Bose–Hubbard model on the square bilayer at filling 1

Each site of the infinite square bilayer (one layer directly above the other) holds any number of bosons, n = b†b. A site has 4 in-plane bonds and 1 interlayer bond.
H = −Σ_in-plane K_ij − 2 Σ_interlayer K_ij + Σ u_i, with K_ij = b_i†b_j + h.c. and u = (5/2)n(n − 1).
Bound e, the lowest energy per site at mean density ⟨n⟩ = 1.

Bounds and percentage ranges are rounded outwards (lower ends down, upper ends up). Gaps and other percentages come from the printed numbers.

Anderson's bound writes H as a sum of overlapping cluster Hamiltonians h, each at least its lowest level. A chemical potential handles the density: replacing u by v = u + 1.4n shifts e by 1.4. Each h conserves N = Σ n, so small N can be diagonalized (levels at or near the minimum are rounded down, to certified floors). For the tail of large N, h is bounded by a sum of one-site floors, since ±K_ij ≤ n_i + n_j.
An in-plane bond has h = −K₁₂ + (1/6)(v₁ + v₂). On |1, 1⟩, |2, 0⟩ (symmetrized) it is [7/15, −2; −2, 1.3]. For N = 0…4 the lowest levels are 0, −0.767, −1.1597, −1.155, −0.749. For whole n the floor is (5/12)n² − (71/60)n ≥ n − 2.8 on each end, so h ≥ N − 5.6, which is at least −0.6 from N = 5 on.
An interlayer bond has 2 times the h of an in-plane bond.
So e ≥ −1.4 + 2 × (−1.1597) + 1/2 × (−2.3194) ≥ −4.880.

For the star of bonds around a site, let h be 0.57u + 0.94n at the centre, plus the mean of 0.28u + n − 2K over its 4 in-plane neighbours, plus 0.15u + 0.48n − K for its interlayer neighbour. For N = 0…9 the lowest levels are 0, −0.797, −1.284, −1.602, −1.799, −1.894, −1.8961, −1.81, −1.639, −1.383, and none is below −1.046 from there to N = 13. For whole n the floor is 1.425n² − 3.485n ≥ 0.6n − 2.66 on the centre, 0.175n² − 0.425n ≥ 0.6n − 1.5 on each of 4 tips and 0.375n² − 0.895n ≥ 0.6n − 1.49 on one tip, so h ≥ 0.6N − 10.15, which is at least −1.75 from N = 14 on. The stars add up to H with u replaced by u + 2.42n, so e ≥ −2.42 − 1.8961 ≥ −4.317.

Trial states bound e from above. The best Gutzwiller product of one-site states that was found has probabilities P(0), P(1), … ≈ 0.275, 0.487, 0.204, 0.032, 0.002, <0.001, … with |⟨b⟩| = 0.97. From its unrounded amplitudes, on-site energy 1.5731 and hopping −5.6389 give e ≤ −4.065. Products of clusters of 2 sites, holding all the interlayer bonds, give −4.092. Those of 4 sites, holding 1/4 of the in-plane bonds and all the interlayer bonds, give −4.101.

In the table, a cluster's bonds first have equal weights within a class, each with its share of its ends. Then each u, n and bond gets its own weight. The chemical potential is optimized for every entry. Sectors up to the listed N are certified one by one, on symmetric states, which hold the lowest level by Perron–Frobenius. Gaps from the reweighted bounds to −4.101 are relative to T = 5.64, the size of the hopping energy in the cluster product.
clusters | sites | N ≤ | states in the largest sector | e ≥ (equal) | e ≥ (reweighted) | gap | seconds
bonds | 2, 2 | 24 | 13 | −4.879 | −4.879 | 14% | 0.1
4-rings | 4, 4 | 10 | 76 | −4.465 | −4.462 | 6.4% | 0.1
stars | 6 | 15 | 1333 | −4.321 | −4.316 | 3.8% | 0.6

Once averaged over the lattice's symmetries, a state has the same ⟨n⟩, ⟨u⟩ and ⟨K⟩ throughout each class, and reweighting exploits that. The optimum of the equally weighted stars has these uncertified averages:
part | averages | its best share of the class's u or K
α: 1 site of degree 5 | ⟨n⟩ = 1.00, ⟨u⟩ = 1.45 | 0.57
β: 4 sites of degree 1 | ⟨n⟩ = 1.00, ⟨u⟩ = 1.33 | 0.28
γ: 1 site of degree 1 | ⟨n⟩ = 1.01, ⟨u⟩ = 1.37 | 0.15
4 in-plane bonds α–β | ⟨K⟩ = 1.89 | 1.00
1 interlayer bond α–γ | ⟨K⟩ = 1.93 | 1.00
After reweighting, ⟨u⟩ = 1.40 on sites, ⟨K⟩ = 1.90 on in-plane bonds and ⟨K⟩ = 1.92 on interlayer bonds. Leaving the weights of n or of u unoptimized gives −4.317 or −4.321. With all weights free, also making equivalent sites agree on every P(n) up to n = 4 adds nothing visible. At the reweighted optimum (−4.316) the 6-site cluster has N = 6, and P(n) ≈ 0.254, 0.517, 0.205, 0.023, 0.001, <0.001, … on a site of degree 5, against 0.271, 0.493, 0.204, 0.030, 0.002, <0.001, … in the cluster product. Thus −4.316 ≤ e ≤ −4.101, and the Gutzwiller bound is too high by 0.63% to 4.5% of T.

With the hopping scaled by s, using reweighted stars:
s | e ≥ | Gutzwiller e ≤ | its largest |⟨b⟩|
1/4 | −0.391 | −0.233 | 0.76
1/2 | −1.552 | −1.354 | 0.92
3/4 | −2.904 | −2.676 | 0.95
5/4 | −5.757 | −5.489 | 0.98
3/2 | −7.213 | −6.932 | 0.98
2 | −10.154 | −9.852 | 0.99
As e is concave in s, the true hopping energy at s = 1 is at least (−10.154 + 4.101)/1 = −6.053 and at most (−4.101 + 1.552)/0.5 = −5.098.